Certifying the spin gap of an acyclic C₁₂H₁₄ non-Kekulé diradical in the Hubbard model

The molecule is C₁₂H₁₄, with the SMILES [CH2]C(=C)C=C([CH2])C(=C)C(=C)C=C. Its 12 carbons, numbered in that order, have one π orbital each, and the 11 bonds are 1–2–3, 4–5–6, 7–8, 9–10, 11–12, 2–4, 5–7, 7–9 and 9–11. The Hamiltonian is H = −t Σ hᵢⱼ + U Σ nᵢ↑nᵢ↓, where hᵢⱼ = Σσ (c†ᵢσ cⱼσ + h.c.) hops along a bond. Here t = 1 and U = 2, so energies are in units of t.

For 12 π electrons in this finite lattice model, E(S) is the lowest energy with total spin S. Which spin lies lowest, and by how much?

Bounds are rounded outwards (lower ones down, upper ones up). Gaps and ratios come from the rounded numbers.

The Hückel levels are ±2.216, ±1.815, ±1.373, ±0.816, ±0.496 and 0 (twice), so 12 free electrons leave an open shell, with two in the two orbitals at 0. That level is spanned by |1⟩ − |3⟩ and |1⟩ − |4⟩ + |6⟩. Atoms 1, 3, 4, 6, 7, 10 and 11 form one sublattice, against five in the other, so Lieb's theorem gives S = 1, but not the size of the gap. The table has the first four of the seven possible spins.

S | multiplets | free electrons | E(S) ≤ (Lanczos vector)
0 | 226,512 | −13.43 | −8.743
1 | 382,239 | −13.43 | −8.936
2 | 196,625 | −12.44 | −8.299
3 | 44,044 | −10.81 | −7.301

The trial states suggest Δ = E(0) − E(1) ≈ 0.193, but a positive lower bound on Δ needs a lower bound on E(0) above −8.936. We minimize ⟨H⟩ over moments for which ⟨A†B⟩ is a positive semidefinite matrix, and verify the dual solution in interval arithmetic. The sector enters as ⟨A†Z⟩ = 0 for Z = Σnᵢ − 12 and the total Sᶻ − S and S⁺, which annihilate a multiplet's top state. Moments are averaged over particle–hole conjugation and the symmetry (1↔3). Rung 0 draws A and B from 1, cᵢσ, nᵢ, nᵢ↑nᵢ↓, cᵢ↑cᵢ↓ and the spins Sᵢ, and each later rung adds a family, all together with adjoints, spin-rotated images and i ↔ j.

rung | added | moments | seconds | E(0) ≥ | E(1) ≥ | Δ ≥ | Δ ≤
0 | – | 265 and 469 | 0.4 | −13.432 | −13.432 | −4.496 | 4.689
1 | nᵢ↓cᵢ↑ on the 12 atoms | 346 and 636 | 0.6 | −9.554 | −9.372 | −0.618 | 0.629
2 | Sᶻᵢcⱼ↑ + S⁻ᵢcⱼ↓ on the 11 bonds | 607 and 1196 | 2.2 | −9.139 | −9.077 | −0.203 | 0.334
3 | Sᶻᵢcₖ↑ + S⁻ᵢcₖ↓ on the 14 pairs i, k two bonds apart | 1168 and 2382 | 14 | −9.002 | −9.009 | −0.066 | 0.266
4 | c†ⱼ↓cᵢ↑cᵢ↓ on the 11 bonds | 1725 and 3560 | 28 | −8.997 | −9.006 | −0.061 | 0.263
5 | c†ᵢσ cⱼσ′ and cᵢσ cⱼσ′ on the 11 bonds | 1989 and 4173 | 44 | −8.978 | −8.997 | −0.042 | 0.254

No rung proves Δ > 0: the last leaves 0.235 between the bounds on E(0), which is 1.2 times the expected gap. The differences of each rung's two lower bounds, −0.182, −0.062, 0.007, 0.009 and 0.019 from rung 1 on, are only estimates, and rungs 1 and 2 have the sign opposite to the trial states'.

Fixing Sᶻ = 0 alone could never prove this order, since the triplet has such a component too. At rung 2 the bound with no condition on the spin is −9.151, against −9.139 for S = 0.

Some uncertified moments at rung 5, beside the symmetry-averaged trial states', are:

moment | S = 0, optimum | S = 0, trial | S = 1, optimum | S = 1, trial
⟨Sᶻ₁⟩ | 0.000 | 0.000 | 0.336 | 0.343
⟨Sᶻ₂⟩ | 0.000 | 0.000 | −0.080 | −0.088
⟨Sᶻ₄⟩ | 0.000 | 0.000 | 0.223 | 0.245
⟨Sᶻ₅⟩ | 0.000 | 0.000 | −0.055 | −0.065
⟨Sᶻ₆⟩ | 0.000 | 0.000 | 0.224 | 0.239
⟨Sᶻ₇⟩ | 0.000 | 0.000 | 0.017 | 0.020
⟨Sᶻ₈⟩ | 0.000 | 0.000 | −0.020 | −0.040
⟨Sᶻ₉⟩ | 0.000 | 0.000 | −0.003 | −0.006
⟨h₁₂⟩ | 1.103 | 1.251 | 1.119 | 1.130
⟨h₂₄⟩ | 0.985 | 0.580 | 0.963 | 0.941
⟨h₄₅⟩ | 1.090 | 1.304 | 1.059 | 1.052
⟨h₅₆⟩ | 1.244 | 1.039 | 1.294 | 1.319
⟨h₅₇⟩ | 0.761 | 0.723 | 0.741 | 0.708
⟨h₇₈⟩ | 1.488 | 1.527 | 1.497 | 1.538
⟨h₇₉⟩ | 0.772 | 0.729 | 0.764 | 0.730
⟨h₉,₁₀⟩ | 1.465 | 1.512 | 1.477 | 1.512
electrons per orbital at −0.816 | 1.878 | 1.866 | 1.880 | 1.881
electrons per orbital at −0.496 | 1.810 | 1.827 | 1.803 | 1.834
electrons per orbital at 0.000 | 1.000 | 1.000 | 1.000 | 1.000
electrons per orbital at 0.496 | 0.190 | 0.173 | 0.197 | 0.166

For other values of U the first rungs give these lower bounds on Δ.

U | E(1) ≤ | E(0) ≤ | difference | rung 1 | rung 2 | rung 3
1 | −10.941 | −10.801 | 0.140 | −0.293 | −0.088 | −0.024
4 | −6.169 | −5.980 | 0.189 | −1.049 | −0.367 | −0.118
8 | −3.548 | −3.423 | 0.125 | −1.117 | −0.371 | −0.090
16 | −1.851 | −1.783 | 0.068 | −0.764 | −0.228 | −0.030